Bounds on the magnetization curve of the spin-1/2 Heisenberg antiferromagnet on a bond-depleted simple cubic lattice, J = (1, 1/3, 1/2, 1)

Spins 1/2 sit on an infinite simple cubic lattice with 2/9 of its bonds removed. Its 3D cell has three sites (A, B1, B2), and B1(1,0,0) is B1 shifted by (1,0,0) cells. Each cell's seven bonds form four symmetry classes:
class 1, J₁ = 1: B1–B1(1,0,0), B2–B2(0,1,0) (making chains)
class 2, J₂ = 1/3: A–A(1,0,0), A–A(0,1,0) (making sheets)
class 3, J₃ = 1/2: B1–B2(0,0,−1) (making dimers)
class 4, J₄ = 1: A–B1, A–B2 (making three-site paths)
H = Σ J Sᵢ·Sⱼ − h Σ Sᶻᵢ counts each bond once, with ħ = 1. Bound the ground-state energy per site e at every h ≥ 0, and the field h* at which all spins become polarized.

Decimal bounds and ranges are rounded outwards (lower ends down, upper ends up). Gaps and the trial energy's size come from the rounded bounds.

Let c₁, c₂, c₃, c₄ be the mean of ⟨S·S⟩ over each class, and m that of ⟨Sᶻ⟩, which by site letter is m = (1/3)m(A) + (2/3)m(B). Then e = (2/3)c₁ + (2/9)c₂ + (1/6)c₃ + (2/3)c₄ − hm. A piece with total spin T has Tᶻ ≤ T, so any rising line under its levels, plotted against T, is an operator inequality in Tᶻ. Averaged over the piece's symmetry copies, it holds for these means in any state. S₁, S₂, … are a piece's spins as listed, and a sum of spins shares its letter with its quantum number.

The bond B1–B1(1,0,0) has levels −3/4, 1/4 at T = 0, 1, so c₁ ≥ max[−3/4, 2m(B) − 3/4].
The bond A–A(1,0,0) likewise gives c₂ ≥ max[−3/4, 2m(A) − 3/4].
The bond B1–B2(0,0,−1) likewise gives c₃ ≥ max[−3/4, 2m(B) − 3/4].
The bond A–B1 likewise gives c₄ ≥ max[−3/4, m(A) + m(B) − 3/4].
(a) On the three-arm star {B1, A, B1(1,0,0), B1(−1,0,0)}, K = S₂+S₃+S₄ and T = S₁+K give S₁·K = (1/2)T(T+1) − (1/2)K(K+1) − 3/8. Its lowest level for each T is −3/4, −5/4, 3/4 at T = 0, 1, 2, and Tᶻ averages to m(A) + 3m(B). So
  2c₁ + c₄ ≥ max[−5/4, 2m(A) + 6m(B) − 13/4].
(b) On the square {A, B1(1,0,0), B1, A(1,0,0)} (opposite corners first), K = S₁+S₂, L = S₃+S₄ and T = K+L give K·L = (1/2)T(T+1) − (1/2)L(L+1) − (1/2)K(K+1). Its lowest level for each T is −2, −1, 1 at T = 0, 1, 2, and Tᶻ averages to 2m(A) + 2m(B). So
  c₁ + c₂ + 2c₄ ≥ max[−2, 2m(A) + 2m(B) − 2, 4m(A) + 4m(B) − 3].
(c) On the four-arm star {B1, A, B1(1,0,0), B1(−1,0,0), B2(0,0,−1)}, K = S₂+S₃+S₄+S₅ and T = S₁+K give S₁·K = (1/2)T(T+1) − (1/2)K(K+1) − 3/8. Its lowest level for each T is −1, −3/2, 1 at T = 1/2, 3/2, 5/2, and Tᶻ averages to m(A) + 4m(B). So
  2c₁ + c₃ + c₄ ≥ max[−3/2, (5/2)m(A) + 10m(B) − 21/4].
(d) The three-arm star {A, B1, B2, A(1,0,0)} has the levels of (a), and Tᶻ averages to 2m(A) + 2m(B). So
  c₂ + 2c₄ ≥ max[−5/4, 4m(A) + 4m(B) − 13/4].

Minimizing e under these, with c₁ ≤ 1/4, c₂ ≤ 1/4, c₃ ≤ 1/4, c₄ ≤ 1/4, |m(A)| ≤ 1/2 and |m(B)| ≤ 1/2, gives a broken line:
h | optimal c₁, c₂, c₃, c₄ | optimal m(A), m(B) | e ≥
0 to 2/3 | −1/2, −3/4, −1/4, −1/4 | 0, 1/8 | −17/24 − (1/12)h
2/3 to 13/12 | −7/20, −3/20, −1/4, −11/20 | 0, 1/5 | −27/40 − (2/15)h
13/12 to 5/3 | −9/28, −5/28, −9/28, −15/28 | 0, 3/14 | −335/504 − (1/7)h
5/3 to 49/15 | −5/12, −1/12, −5/12, −1/4 | 1/3, 1/6 | −115/216 − (2/9)h
49/15 to 7/2 | −13/28, 1/4, −13/28, −3/28 | 1/2, 1/7 | −29/72 − (11/42)h
above 7/2 | 1/4, 1/4, 1/4, 1/4 | 1/2, 1/2 | 31/72 − (1/2)h
As e is concave in h, and its slope is at least −1/2, only the corners need proof, each by a positive combination of the inequalities. For example:
  h = 0: e = (1/18)c₂ + (1/6)(2c₁ + c₄) + (1/6)(2c₁ + c₃ + c₄) + (1/6)(c₂ + 2c₄) ≥ −1/24 − 5/24 − 1/4 − 5/24 = −17/24
  h = 5/3: e = (2/9)(c₁ − 2m(B)) + (1/18)(c₃ − 2m(B)) + (1/9)(c₄ − m(A) − m(B)) + (2/9)(c₁ + c₂ + 2c₄ − 2m(A) − 2m(B)) + (1/9)(2c₁ + c₃ + c₄) ≥ −1/6 − 1/24 − 1/12 − 4/9 − 1/6 = −65/72
  h = 7/2: e = (1/18)(−m(A)) + (2/3)(c₁ − 2m(B)) + (2/9)(c₂ − 2m(A)) + (1/6)(c₃ − 2m(B)) + (2/3)(c₄ − m(A) − m(B)) ≥ −1/36 − 1/2 − 1/6 − 1/8 − 1/2 = −95/72

Trial states give upper bounds. In the cone state the spins have azimuth 0° at A, 180° at B1, 180° at B2, advancing by 180°, 180° and 180° per cell along the axes, and one polar angle θ. So e ≤ −(31/72) sin²θ + (31/72) cos²θ − (1/2)h cos θ, which is least at cos θ = (9/31)h, up to 1.
State 1 has all spins up: c₁ = 1/4, c₂ = 1/4, c₃ = 1/4, c₄ = 1/4 and m = 1/2, so e ≤ 31/72 − (1/2)h.

The pieces are added one at a time below. Gaps are relative to 0.430, the size of the trial energy at h = 0. The last column is what the inequalities allow once e is at most the trial energy, before that is rounded.
h | e ≥ from bonds | with (a) | with (b) | with (c) | with (d) | e ≤ | gap | m over its saturated value
0 | −1.292 | −0.959 | −0.848 | −0.764 | −0.709 | −0.430 (cone) | 65% | ≤ 0.51
0.5 | −1.292 | −0.959 | −0.848 | −0.806 | −0.750 | −0.448 (cone) | 70% | ≤ 0.59
1 | −1.292 | −0.959 | −0.848 | −0.848 | −0.809 | −0.503 (cone) | 71% | ≤ 0.66
1.5 | −1.292 | −1.025 | −0.896 | −0.889 | −0.879 | −0.593 (cone) | 67% | ≤ 0.73
2 | −1.292 | −1.092 | −1.000 | −0.977 | −0.977 | −0.720 (cone) | 60% | 0.01 to 0.80
2.5 | −1.292 | −1.159 | −1.105 | −1.088 | −1.088 | −0.884 (cone) | 47% | 0.14 to 0.88
3 | −1.292 | −1.225 | −1.209 | −1.200 | −1.200 | −1.083 (cone) | 27% | 0.27 to 0.95

Above h = 7/2 the lower bound equals the polarized state's energy, so h* ≤ 7/2. The cone is lower than that state up to h = 31/9. So 3.444 ≤ h* ≤ 3.500.